The vertical singlet–triplet gap of H₂CGeH₂, by partitioning

H₂CGeH₂ has the twofold axis z pointing from C to Ge, and its two ends twisted by τ from the planar (yz) form. It has C–H = 1.09 Å, C–Ge = 1.78 Å, Ge–H′ = 1.53 Å, ∠HCGe = 122°, ∠H′GeC = 122° and τ = 0°. Ĥ is the Coulomb Hamiltonian of 8 electrons (34 more are frozen) in 9 orbitals: 4b₂² 11a₁² 5b₂² 4b₁² of Hartree–Fock (RHF) in cc-pVDZ, and the lowest 5 of the 6 virtual combinations closest to the STO-3G space. Its rounded integrals define a finite-basis problem, not the continuum one. Energies are in mEh, with totals counted from E(RHF) = −2115.456 Eh. The Fock levels are 4b₂ −573 (47% on C), 11a₁ −483 (40% on C), 5b₂ −479 (57% on H′), 4b₁ −302 (57% on C), 5b₁ 194 (57% on Ge), 12a₁ 305 (46% on H′), 6b₂ 445 (51% on Ge), 13a₁ 531 (51% on Ge) and 14a₁ 670 (46% on C). Percentages are uncertified weights of orbitals on sets of like atoms and, below, of vectors in excitations i → a of the RHF determinant (only the largest are listed). The active orbitals are then relaxed to minimize the mean energy of the two states below (CASSCF), and keep their names.

Bound G = E(triplet) − E(singlet) between the lowest states of each spin in these orbitals (labels in C₂v), from growing sets of perturbatively selected configurations. Bounds are rounded outwards. Widths are taken from the printed bounds; other table entries, intermediate steps and diagnostics use unrounded values.

As an exception, the bounds on G come from the printed bounds on the two energies. The Ritz bound U is rounded up.

Each set starts from the heaviest configuration in its spin's lowest state, as found by an untimed diagonalization. The kept configurations give a Ritz bound U, with residual r. Replacing Ĥ's block among the others by anything smaller gives a lower bound, as a small Schur complement. Two choices are a flat floor q, and a scaled diagonal U + κ(D − U), with D each configuration's mean energy. The best q and κ are found from that whole block, and proved by Cholesky factorizations. For small r, the scaled bound is usually about U − e₂/κ, where e₂ = Σr²/(D − U) is the second-order correction.

The singlet (1408 ¹A₁ states) starts from RHF's occupations. Its largest second-order terms are 29.4 (4b₁² → 5b₁²), 8.27 (11a₁ 4b₁ → 5b₁ 13a₁) and 7.35 (11a₁ 4b₁ → 5b₁ 12a₁). With a residual norm of 271.53 and q = 181, the flat bound is 92.38 − √(88.62² + 271.53²) ≈ −193.3.
kept | ms | U | ‖r‖ | q | flat bound | e₂ | κ | scaled bound | state that limits κ
1 | 1300 | 3.8 | 272 | 181 | −193.3 | 83.5 | 0.47 | −124.0 | 72% 4b₁ → 5b₁
6 | 1100 | −31.1 | 215 | 189 | −162.9 | 34.1 | 0.52 | −91.3 | 74% 4b₁ → 5b₁
26 | 1200 | −54.5 | 134 | 536 | −85.3 | 10.8 | 0.65 | −71.4 | 14% 4b₂ 5b₂ → 12a₁²
92 | 1300 | −64.2 | 59.8 | 573 | −70.7 | 1.64 | 0.68 | −66.9 | 19% 4b₂² 4b₁² → 5b₁² 12a₁²
261 | 1400 | −65.59 | 28.3 | 681 | −66.75 | 0.316 | 0.72 | −66.06 | 16% 4b₂² 11a₁² 4b₁ → 5b₁ 12a₁² 6b₂²
637 | 2400 | −65.895 | 8.97 | 1142 | −65.966 | 0.0275 | 0.77 | −65.934 | 17% 4b₂² 11a₁² 4b₁² → 5b₁² 12a₁ 6b₂² 13a₁
With 261 kept, the scaled bound is 0.14 under the uncertified −65.923, and the flat one 0.83. Plain U − e₂ is no bound: with 6 kept it gives −65.2, above that −65.923.

The triplet (1868 ³A₁ states) starts from 4b₁ → 5b₁. Its largest second-order terms are 4.68 (5b₂² 4b₁ → 5b₁ 12a₁²), 3.37 (11a₁ 5b₂ 4b₁ → 5b₁ 12a₁ 6b₂) and 2.80 (4b₂² 4b₁ → 5b₁ 14a₁²). With a residual norm of 206.66 and q = 393, the flat bound is 229.08 − √(163.92² + 206.66²) ≈ −34.7.
kept | ms | U | ‖r‖ | q | flat bound | e₂ | κ | scaled bound | state that limits κ
1 | 3200 | 65.2 | 207 | 393 | −34.7 | 31.8 | 0.55 | 11.5 | 45% 11a₁ → 12a₁
11 | 3100 | 56.8 | 184 | 394 | −24.6 | 23.7 | 0.56 | 16.5 | 45% 11a₁ → 12a₁
30 | 2800 | 45.2 | 132 | 398 | 0.3 | 11.9 | 0.57 | 24.6 | 46% 11a₁ → 12a₁
111 | 2500 | 34.5 | 55.9 | 493 | 26.9 | 1.69 | 0.65 | 31.7 | 29% 5b₂ → 6b₂
327 | 2500 | 32.84 | 22.4 | 879 | 32.20 | 0.201 | 0.69 | 32.52 | 9.9% 4b₂ 5b₂ → 12a₁ 14a₁
848 | 5300 | 32.633 | 5.64 | 1019 | 32.598 | 0.0121 | 0.73 | 32.614 | 22% 4b₂ 5b₂ → 12a₁ 14a₁
With 327 kept, the scaled bound is 0.10 under the uncertified 32.620, and the flat one 0.42. Plain U − e₂ is no bound: with 1 kept it gives 33.4, above that 32.620. Ignoring the signs outside the kept 327, as Gershgorin's discs do, would cut κ from 0.69 to −0.02.

Factorizations show that no other symmetry of either spin in this space falls below its bound. Row by row, with the better lower bound, G lies in [7.7, 189.2], [47.6, 148.1], [79.1, 116.6], [95.9, 101.4], [98.11, 98.90] and [98.509, 98.567]. The last is [2.6805, 2.6822] eV, with a width of 0.059% of the uncertified |G| = 98.54 mEh. In this space the singlet is lower, as row 1 is the first to show.

Varying C–Ge, with new orbitals and about 45% kept:
C–Ge | singlet | energy | triplet | energy | G
1.78 Å | ¹A₁, 91% RHF's occupations | [−65.934, −65.895] | ³A₁, 97% 4b₁ → 5b₁ | [32.614, 32.633] | [98.509, 98.567]
2.40 Å | ¹A₁, 78% RHF's occupations | [8.332, 8.357] | ³A₁, 93% 4b₁ → 5b₁ | [40.108, 40.126] | [31.751, 31.794]
2.80 Å | ¹A₁, 57% RHF's occupations | [58.995, 59.009] | ³A₁, 79% 4b₁ → 5b₁ | [73.758, 73.767] | [14.749, 14.772]

So G falls at each step from 1.78 Å to 2.80 Å.